The mixture A₆B₃ in a two-dimensional trap, with Gaussian forces

Six bosons A of mass 1 and three bosons B of mass 1 move in ℝ², each with p²/2m + ½mx² (ħ = ω = 1). A pair at distance r has V = −0.4 exp(−r²) for AA, V = −0.2 exp(−r²) for AB and V = 0.2 exp(−r²) for BB. E is the ground-state energy.

Bounds, including those on the pairs' levels, are rounded outwards (lower ones down, upper ones up). The gap and percentages come from the printed numbers.

The total mass is 6 + 3 = 9. Post's identity makes H − 1 a sum of pair terms ½wp² + ½kr² + V, with k = mm′/9 and w = (m + m′)²/(9mm′). Bazley's projection certifies their levels.
pair | number | k | w | √(wk) | first order | level ≥
AA | 15 | 1/9 | 4/9 | 0.2222 | 0.2222 − 0.1333 | 0.0659
AB | 18 | 1/9 | 4/9 | 0.2222 | 0.2222 − 0.0667 | 0.1497
BB | 3 | 1/9 | 4/9 | 0.2222 | 0.2222 + 0.0667 | 0.2830
So E ≥ 1 + 15 × 0.0659 + 18 × 0.1497 + 3 × 0.2830 = 5.5321.

The internal kinetic energy of A₆ and B₃ can be reshared, since any normalized mix of pᵢ − P/N, pⱼ − P′/N′ and two species' relative momentum is conjugate to r, with P and P′ their total momenta. A share s from N bosons of total mass M gives like pairs w = 4s/M, and n unlike pairs √w = Σ√(s(N − 1)²/Mn) + √((M + M′)²/9MM′n). A gives 0.74 (was 2/3) to AA and 0.26 (was 1/3) to AB; B gives 0.84 (was 2/3) to AB and 0.16 (was 1/3) to BB (0.33 s to optimize).
pair | w, rounded down | √(wk) | first order | level ≥
AA | 0.74 × 2/3 ≥ 0.49333 | 0.2341 | 0.2341 − 0.1287 | 0.0838
AB | [√(0.26 × 25/108) + √(0.84 × 2/27) + √(1/36)]² ≥ 0.43749 | 0.2205 | 0.2205 − 0.0670 | 0.1475
BB | 0.16 × 4/3 ≥ 0.21333 | 0.1540 | 0.1540 + 0.0838 | 0.2281
Now E ≥ 1 + 15 × 0.0838 + 18 × 0.1475 + 3 × 0.2281 = 5.5963.

From above take exp(−½Σar²), with a = 0.17 for AA, 0.14 for AB and 0.091 for BB. A pair has ⟨r²⟩ = R and ⟨exp(−r²)⟩ = (1 + R)^(−1), where R is its resistance in a network of conductances a. Modes within A have stiffness 6 × 0.17 + 3 × 0.14 = 1.44 and within B have stiffness 6 × 0.14 + 3 × 0.091 = 1.113. Energies are rounded up.
pair | R | (1/2)a(1/m + 1/m′) | (1/2)kR | ⟨V⟩ | all such pairs
AA | 2/1.44 ≈ 1.3889 | 0.17000 | 0.07717 | −0.16744 | 1.19595
AB | (5/6)/1.44 + (2/3)/1.113 + 1/2.520 ≈ 1.5745 | 0.14000 | 0.08748 | −0.07768 | 2.69640
BB | 2/1.113 ≈ 1.797 | 0.09100 | 0.09984 | 0.07151 | 0.78705
With the centre of mass, E ≤ 5.6794.

So 5.5963 ≤ E ≤ 5.6794. The gap 0.0831 is 2.0% of the trial state's Σ|⟨V⟩| = 4.12, and resharing closed 44% of Post's. Gaussians of the unrounded widths overshoot the reshared levels by totals of 0.0530 for AA, 0.0221 for AB and 0.0078 for BB, leaving 0.0002 for the trial state's extra kinetic energy and rounding. Attraction wins, as E is below the free 9.

Changing only AB gives:
V for AB | A's share to AB | Post | reshared | upper
0.2 exp(−r²) | 0.14 | 7.931 | 8.119 | 8.216
−0.1 exp(−r²) | 0.22 | 6.210 | 6.289 | 6.357
−0.4 exp(−r²) | 0.33 | 4.023 | 4.113 | 4.237